Boundary terms in a cluster bound for the Hubbard model on a two-dimensional net with four-rings, 8-rings and four sites per cell at n = 1

Spin-½ electrons move on an infinite two-dimensional lattice with sites A, B, C and D in each cell. Each cell's bonds, with the far end's cell offset in brackets, are of four types:
  α: A–C, A–D
  β: B–C, B–D
  γ: C–D(0,1)
  δ: B–B(1,1)
Coordination numbers are 2 for A, 4 for B, and 3 for C and D.

  H = −Σ_bonds t T_ij + Σ_sites (U/2) q_i²,

with T_ij = Σ_σ (c†_iσ c_jσ + h.c.) and q_i = n_i − 1. Here t = 1 and U = 4. There is n = 1 electron per site, and e is the ground-state energy per site.

Take the clusters I = A00 B00 C00 D01 and II = B00 C00 D00 B11, with sites numbered 1 to 4 in that order. Sites are named by position, so B10 is site B of cell (1,0). Which equalities between the means of equivalent operators raise their lower bound on e most, starting from equal weights?

Bounds are rounded outwards (lower ones down, upper ones up). Gaps and percentages come from the printed numbers.

Averaging a ground state over the lattice's symmetries keeps its energy and gives equivalent terms equal means. The equivalent sites are C ~ D. So if a cluster operator h has the same total coefficient, for each type of term, as one cell of H, then 4e = ⟨h⟩, which is at least the lowest level λ of h over all sectors of particle number and Sᶻ. Particle–hole symmetry makes a chemical potential unnecessary. A cluster's means refer to the lowest state of h, or to a mixture if there are several. Cluster I has the bonds α 13, β 23, γ 34. Cluster II has the bonds β 12 13, δ 14. Equal weights on all their symmetric copies give
  h on I = −2 T_13 − (2/3) T_23 − T_34 + 2 q_1² + (2/3) q_2² + (q_3² + q_4²),
  h on II = −(2/3)(T_12 + T_13) − T_14 + (2/3)(q_1² + q_4²) + (q_2² + q_3²),
and, adding the two λ, e ≥ −1.3011. The largest sector has 36 states. Some of the means that should agree are (uncertified)
  q_2² in I 0.057, q_1² in II 0.383, q_4² in II 0.303;
  q_3² in I 0.369, q_4² in I 0.104, q_2² in II 0.103;
  T_23 in I 0.522, T_12 in II 0.761.

Upper bounds come from trial states. Uncorrelated sites, filled at random so as to minimize just the on-site terms, have energy 0. A Hartree–Fock state in a doubled cell (local spins up to 0.41, hardly any net spin) gives e ≤ −0.6419. Separate strips holding 11/12 of the bonds, in matrix-product states of bond dimension 120, give e ≤ −0.6674. A gap is the distance from a lower bound to −0.6674, relative to the energy 0.6674 gained over the uncorrelated sites.

If operators F and G are equivalent in the lattice, a multiple of F − G may be added to h, and the best one forces ⟨F⟩ = ⟨G⟩. Below, operators are averaged over the permutations generated by (2 3) in II. We write S_i for the spin at i and Y_ij = Σ_σ (c†_iσ c_jσ + h.c.)(n_i,−σ − n_j,−σ)². For the five types of operator whose means disagree most, among simple ones on up to three orbitals, imposing just the most violated relation gives
  q_1² in II − q_2² in I, with mean 0.326: e ≥ −1.2517;
  q_3² in I − q_2² in II, with mean 0.266: e ≥ −1.2173;
  T_12 in II − T_23 in I, with mean 0.239: e ≥ −1.2962;
  Y_12 in II − Y_23 in I, with mean 0.193: e ≥ −1.2969;
  S_2·S_3 in I − S_1·S_2 in II, with mean 0.068: e ≥ −1.2983.
Each step below makes such trials and keeps the best, reoptimizing all coefficients. An arrow is a translation, and ~ another symmetry.
step | F | G | their sites | ⟨F⟩, ⟨G⟩ before | both after | lower bound | its rise as a share of the starting gap
1 | q_3² in I | q_2² in II | C00 → C00 | 0.369, 0.103 | 0.276 | −1.2173 | 13%
2 | q_1² in II | q_2² in I | B00 → B00 | 0.425, 0.042 | 0.364 | −1.1576 | 9.4%
3 | q_3² in I | q_4² in I | C00 ~ D01 | 0.281, 0.079 | 0.255 | −1.1174 | 6.3%
4 | T_12 in II | T_23 in I | B00 C00 → B00 C00 | 1.022, 0.515 | 0.806 | −1.0934 | 3.8%
5 | q_2² in I | q_4² in II | B00 → B11 | 0.336, 0.286 | 0.322 | −1.0909 | 0.4%
6 | Y_23 in I | Y_12 in II | B00 C00 → B00 C00 | 0.529, 0.482 | 0.491 | −1.0900 | 0.1%
7 | S_1·S_2 in II | S_2·S_3 in I | B00 C00 → B00 C00 | −0.104, −0.118 | −0.111 | −1.0898 | 0.03%

Steps 6 and 7 bring in operators that h did not contain. Rounded to three decimals, the final certificate adds to h
  2.007(q_3² in I − q_2² in II) + 1.133(q_1² in II − q_2² in I) + 0.948(q_3² in I − q_4² in I) + 0.449(T_12 in II − T_23 in I) + 0.452(q_2² in I − q_4² in II) + 0.122(Y_23 in I − Y_12 in II) + 0.123(S_1·S_2 in II − S_2·S_3 in I).
With 0, 1, 2, … electrons the lowest levels are about 5.99, 0.49, −2.58, −2.740, −2.740, −2.740, −2.58, 0.49, 5.99 on I; 2.01, −0.41, −1.593, −1.619, −1.619, −1.619, −1.593, −0.41, 2.01 on II. The proved minima give e ≥ [−2.7404 − 1.6188]/4 = −1.0898.

Optimizing the weights of H's terms imposes 5 relations and gives −1.0909. Whole families, with P_ij = c†_i↑ c†_i↓ c_j↓ c_j↑ + h.c., add to that:
family | more relations | lower bound | share of that gap closed
+ Y_ij | 1 | −1.0900 | 0.2%
+ S_i·S_j | 1 | −1.0901 | 0.2%
+ q_i² q_j² | 1 | −1.0906 | 0.1%
+ the families on up to two orbitals together | 5 | −1.0898 | 0.3%
The single families' largest mismatches at the optimized weights are Y_23 in I 0.529 against Y_12 in II 0.480; S_1·S_2 in II −0.097 against S_2·S_3 in I −0.134; q_2² q_3² in I 0.109 against q_1² q_2² in II 0.099.
The families q_i q_j and P_ij, with two relations in all, gain next to nothing alone and have no row. The last row took 0.1 s from a warm start, and the seven chosen relations reach 100% of its gain over their starting point.

The gap 0.4224 of the best bound splits among the terms of H by the difference of their uncertified means:
term | coefficient per site | mean in the bound | in the best trial state | part of the gap
q_i² on A | 0.5 | 0.224 | 0.174 | −0.025
q_i² on B | 0.5 | 0.315 | 0.222 | −0.047
q_i² on C and D | 1 | 0.275 | 0.225 | −0.050
T_ij on α bonds | −0.5 | 1.351 | 0.840 | 0.256
T_ij on β bonds | −0.5 | 0.772 | 0.643 | 0.065
T_ij on γ bonds | −0.25 | 0.796 | 0.875 | −0.020
T_ij on δ bonds | −0.25 | 1.496 | 0.524 | 0.243

Result: −1.0898 ≤ e ≤ −0.6674, a gap of 63%. The lower bound comes from step 7, as worked above. The best mean-field energy found, −0.6419, is too high by 0.0255 to 0.4479.